Proving the ground-state spin of a C₈H₈ non-Kekulé diradical with one pentagon as a site energy varies

The molecule is C₈H₈, with the SMILES [CH2]C([CH2])=C1C=CC=C1. Its eight carbons, numbered in that order, have one π orbital each, and the eight bonds are 1–2–3, 4–5–6–7–8, 2–4 and 4–8. The Hamiltonian is H = −t Σ hᵢⱼ + U Σ nᵢ↑nᵢ↓, where hᵢⱼ = Σσ (c†ᵢσ cⱼσ + h.c.) hops along a bond. Here t = 1 and U = 2, so energies are in units of t.

Let H(λ) be this Hamiltonian with the energy of atom 2 raised by λ. E(S) is the finite model's lowest energy with eight electrons and total spin S. Which spin is lowest at each point of 1 ≤ λ ≤ 3?

Lower bounds are rounded down, intervals where the spin is proved are rounded inwards, and those that contain a crossing outwards. Percentages come from the printed intervals.

Values on a grid prove nothing in between, but each E is a minimum of functions linear in λ, and so is concave. It therefore lies above the chord through any two lower bounds, between their points, and below the straight line ⟨H(λ)⟩ of any one trial state, whose slope is that state's occupation of the shifted sites. The lower bounds below come from verified Cholesky factorizations (the numbers of multiplets are 1764 for S = 0 and 2352 for S = 1; 20 s in all), and the lines from the lowest state at each point, rounded upwards.

λ | E(0) ≥ | line above E(0) | E(1) ≥ | line above E(1) | other spins ≥
1 | −5.2083 | −5.8616 + 0.6535λ | −5.2684 | −6.022 + 0.7538λ | −3.9306
1.5 | −4.9078 | −5.7322 + 0.5497λ | −4.9198 | −5.8791 + 0.6396λ | −3.5336
1.64 | −4.8328 | −5.6891 + 0.5222λ | −4.8325 | −5.8277 + 0.6069λ | −3.4324
1.7 | −4.8018 | −5.6698 + 0.5107λ | −4.7966 | −5.8043 + 0.5929λ | −3.3904
2 | −4.6570 | −5.5678 + 0.4555λ | −4.6292 | −5.6752 + 0.5231λ | −3.1923
3 | −4.2812 | −5.1961 + 0.305λ | −4.2129 | −5.1752 + 0.3208λ | −2.6700

The lines above E(0) from λ = 2 and 3 meet at λ ≈ 2.4698, at a height of −4.4428. The nearest rival chord, under E(1), is at −4.4336 there and clears both ends too, so S = 0 on that whole interval. Between λ = 1.5 and 1.64, the chord under E(0) minus the line −5.8791 + 0.6396λ above E(1) goes from 0.0119 to −0.002644, which gives S = 1 from 1.5 up to 1.614. Between λ = 2 and 1.7, the chord under E(1) minus the line −5.5678 + 0.4555λ above E(0) goes from 0.0276 to −0.00315, which gives S = 0 from 2 down to 1.731. The points were chosen one at a time, each near the middle of a long stretch that was still open. Using every interval's chords and the lines from its two ends, they decide this much:

point added | proved | share of the range left open
1 and 3 | S = 1 on (1, 1.2); S = 0 on (2.7, 3) | 75%
2 | S = 1 on (1, 1.29); S = 0 on (1.85, 3) | 28%
1.5 | S = 1 on (1, 1.58); S = 0 on (1.79, 3) | 11%
1.7 | S = 1 on (1, 1.613); S = 0 on (1.653, 3) | 2.0%
1.64 | S = 1 on (1, 1.6341); S = 0 on (1.6382, 3) | 0.21%

The triplet and the singlet cross somewhere in 1.6341 ≤ λ ≤ 1.6382. At λ = 1.64 their lines' slopes are 0.6069 and 0.5222, so raising λ favours the singlet.